Degenerate orbitals and ferromagnetism on a graph of seven sites and 14 bonds

N electrons have the one-particle Hamiltonian T for each spin, and a repulsion U > 0 on every site. Find the lowest eigenvalue E₀ and all ground states for
  (a) T = (−c₁†c₂ − c₁†c₃ − c₁†c₄ + c₂†c₃ + 2c₂†c₄ + 2c₂†c₆ + c₂†c₇ + 2c₃†c₄ − c₃†c₆ + c₃†c₇ + c₄†c₆ + 2c₄†c₇ − c₅†c₆ + c₆†c₇ + h.c.) − c₁†c₁ + c₄†c₄ − c₅†c₅ + 4c₆†c₆; N = 3
  (b) T = (c₁†c₂ + c₁†c₃ + c₁†c₄ + c₂†c₃ + 2c₂†c₄ + c₂†c₆ + c₂†c₇ + 2c₃†c₄ + c₃†c₆ + c₃†c₇ + 2c₄†c₆ + 2c₄†c₇ + c₅†c₆ + 2c₆†c₇ + h.c.) − c₁†c₁ + c₄†c₄ − c₅†c₅ + c₆†c₆; N = 3
  (c) T = (4c₁†c₂ + 4c₁†c₃ − 2c₁†c₄ + 4c₂†c₃ − c₂†c₄ + c₂†c₆ + c₂†c₇ − c₃†c₄ + c₃†c₆ + 2c₃†c₇ + 2c₄†c₆ + 3c₄†c₇ − c₅†c₆ + 3c₆†c₇ + h.c.) − c₁†c₁ − 2c₄†c₄ − 4c₅†c₅ − 2c₆†c₆; N = 3
  (d) T = (c₁†c₂ + c₁†c₃ + c₁†c₄ + c₂†c₃ + 3c₂†c₄ + 2c₂†c₆ + 2c₂†c₇ + 3c₃†c₄ + 2c₃†c₆ + 2c₃†c₇ + 2c₄†c₆ + 2c₄†c₇ + 2c₅†c₆ + 2c₆†c₇ + h.c.) + 4c₂†c₂ + 4c₃†c₃ + 2c₄†c₄ + 5c₆†c₆ + c₇†c₇; N = 3

(a) With b = c₁ − c₂ − c₃ − c₄, c₅ − c₆, c₂ + c₄ + 2c₆ + c₇, c₃ + c₄ − c₆ + c₇, Σ b†b has T's hoppings and the diagonal (1, 2, 2, 3, 1, 6, 2). So T = Σ b†b − 2Σ c†c, and as the squares and the repulsion are nonnegative, E₀ ≥ −2N = −6. Equality requires that no site is doubly occupied, and that all electrons are in orbitals that every b annihilates. These are spanned by
  φ₁ = (−1, −1, −1, 1, 0, 0, 0)
  φ₂ = (−1, −2, 1, 0, 1, 1, 0)
  φ₃ = (−2, −1, −1, 0, 0, 0, 1)
Filling each with spin up reaches the bound. Sites 4, 6 and 7 belong to one orbital each, so in a ground state each orbital has just one electron. Where two orbitals overlap, avoiding double occupancy then makes their spins symmetric (Mielke and Tasaki). Some of the overlaps link φ₁ and φ₂ at site 1; φ₁ and φ₃ at site 1, so the ground states are one multiplet of spin 3/2, at E₀ = −6.

(b) With b = c₁ + c₂ + c₃ + c₄, c₅ + c₆, c₂ + c₄ + c₆ + c₇, c₃ + c₄ + c₆ + c₇, Σ b†b has T's hoppings and the diagonal (1, 2, 2, 3, 1, 3, 2). So T = Σ b†b − 2Σ c†c, and E₀ ≥ −2N = −6. The null orbitals are
  φ₁ = (1, −1, −1, 1, 0, 0, 0)
  φ₂ = (2, −1, −1, 0, −1, 1, 0)
  φ₃ = (2, −1, −1, 0, 0, 0, 1)
Sites 4, 6 and 7 belong to one orbital each. Some of the overlaps link φ₁ and φ₂ at site 1; φ₁ and φ₃ at site 1, so the ground states are one multiplet of spin 3/2, at E₀ = −6.

(c) With b = 2c₁ + 2c₂ + 2c₃ − c₄, c₅ − c₆, c₂ + c₄ + c₆ + c₇, c₃ + c₄ + c₆ + 2c₇, Σ b†b has T's hoppings and the diagonal (4, 5, 5, 3, 1, 3, 5). So T = Σ b†b − 5Σ c†c, and E₀ ≥ −5N = −15. The null orbitals are
  φ₁ = (5, −2, −2, 2, 0, 0, 0)
  φ₂ = (2, −1, −1, 0, 1, 1, 0)
  φ₃ = (3, −1, −2, 0, 0, 0, 1)
Sites 4, 6 and 7 belong to one orbital each. Some of the overlaps link φ₁ and φ₂ at site 1; φ₁ and φ₃ at site 1, so the ground states are one multiplet of spin 3/2, at E₀ = −15.

(d) With b = c₁ + c₂ + c₃ + c₄, c₅ + 2c₆, 2c₂ + c₄ + c₆ + c₇, 2c₃ + c₄ + c₆ + c₇, Σ b†b has T's hoppings and the diagonal (1, 5, 5, 3, 1, 6, 2). So T = Σ b†b − Σ c†c, and E₀ ≥ −N = −3. The null orbitals are
  φ₁ = (0, −1, −1, 2, 0, 0, 0)
  φ₂ = (2, −1, −1, 0, −4, 2, 0)
  φ₃ = (2, −1, −1, 0, 0, 0, 2)
Sites 4, 6 and 7 belong to one orbital each. Some of the overlaps link φ₁ and φ₂ at site 2; φ₁ and φ₃ at site 2, so the ground states are one multiplet of spin 3/2, at E₀ = −3.